A Delsarte–Yudin test of the harmonic frame {0, 1, 5, 18} modulo 24 as a ground state of −ln r on ℂP³

N = 24 pure states of a system with 4 levels act as classical particles. Unit vectors x and y have the distance r = √(1 − |⟨x,y⟩|²). The energy E sums −ln r over all 276 pairs, and E₀ is its minimum. The candidate is the states with amplitudes ω^(ja)/√4, where ω = exp(2πi/24), a runs over 0, 1, 5, 18, and j = 0, …, 23.

Bounds are rounded outwards (lower ones down, upper ones up). Unlike other decimals, differences from a bound (also as percentages) use its printed value, and shares of the slack are rounded so that they add up.

Among the a, the differences 1, 2, …, 12 modulo 24 occur 1, 0, 0, 1, 1, 1, 1, 0, 0, 0, 1, 0 times. So |Σ ω^(ja)|² = 5, 1, 2, 9, 5, 4, 5, 1, 2, 1, 5, 0 for j = 1, …, 12, and dividing by 16 gives the squared overlaps.

With t = |⟨x,y⟩|², a pair has f(t) = −½ ln(1 − t). The zonal polynomials of ℂP³ are P₁ = (4t − 1)/3, P₂ = (15t² − 10t + 1)/6, P₃ = (56t³ − 63t² + 18t − 1)/10, … Decimals are calculated from unrounded values, and then rounded.
t | partners n | f | P₁ | P₂ | P₃
0 | 1 | 0 | −1/3 | 1/6 | −1/10
1/16 | 6 | 0.0322693 | −1/4 | 37/512 | −11/1024
1/8 | 4 | 0.0667657 | −1/6 | −1/384 | 3/80
1/4 | 2 | 0.143841 | 0 | −3/32 | 7/160
5/16 | 8 | 0.187347 | 1/12 | −169/1536 | 93/5120
9/16 | 2 | 0.413339 | 5/12 | 31/1536 | −431/5120
So E/N = ½ Σ n f = 1.53691. The candidate's structure factors S_k = 1 + Σ n P_k are S₁ = 0, S₂ = 9/16, S₃ = 21/20, so it's a 1-design. Any configuration's S_k are sums of squares, and for h = Σ c_k P_k,
2E/N = 24c₀ − h(1) + Σ n (f − h) + Σ_(k≥1) c_k S_k.
A bound needs h ≤ f and c₁, c₂, … ≥ 0.

In an ideal 2-design, the 23 partners would have Σt = 5, Σt² = 7/5. Radau quadrature puts them at 0 and the root of 25t − 7, with weights 5.14, 17.86. The divided differences of f at 0, 7/25, 7/25 are
order 0: 0, 0.164252, 0.164252
order 1: 0.586614, 0.694444
order 2: 0.385107
Newton's products expand as
t = 1/4 + (3/4) P₁
t(t − 7/25) = 3/100 + (29/100) P₁ + (2/5) P₂
So h = 0.158207 + 0.551642 P₁ + 0.154043 P₂. The slack f − h = t(t − 7/25)² f⁽³⁾(ξ)/6 is nonnegative, like every derivative of f. Hence E₀/N ≥ (24c₀ − h(1))/2 ≈ (24 × 0.158207 − 0.863892)/2, and
1.4665 ≤ E₀/N ≤ 1.5370.

These bounds differ by 0.0705, which is 19% of the 0.380 saved over random positions. Of the slack, 3.6% comes from t = 1/16, 2.5% from t = 1/8, 0.1% from t = 1/4, 0.7% from t = 5/16, 31.5% from t = 9/16 and 61.6% from S₂. The candidate is not a ground state: numerical descent reaches a verified E/N ≤ 1.4697, which is below the candidate's E/N by 0.0672, or 95% of the gap. So 1.4665 ≤ E₀/N ≤ 1.4697.

Lower degrees give 1.40 (degree 1, contacts at 0.217).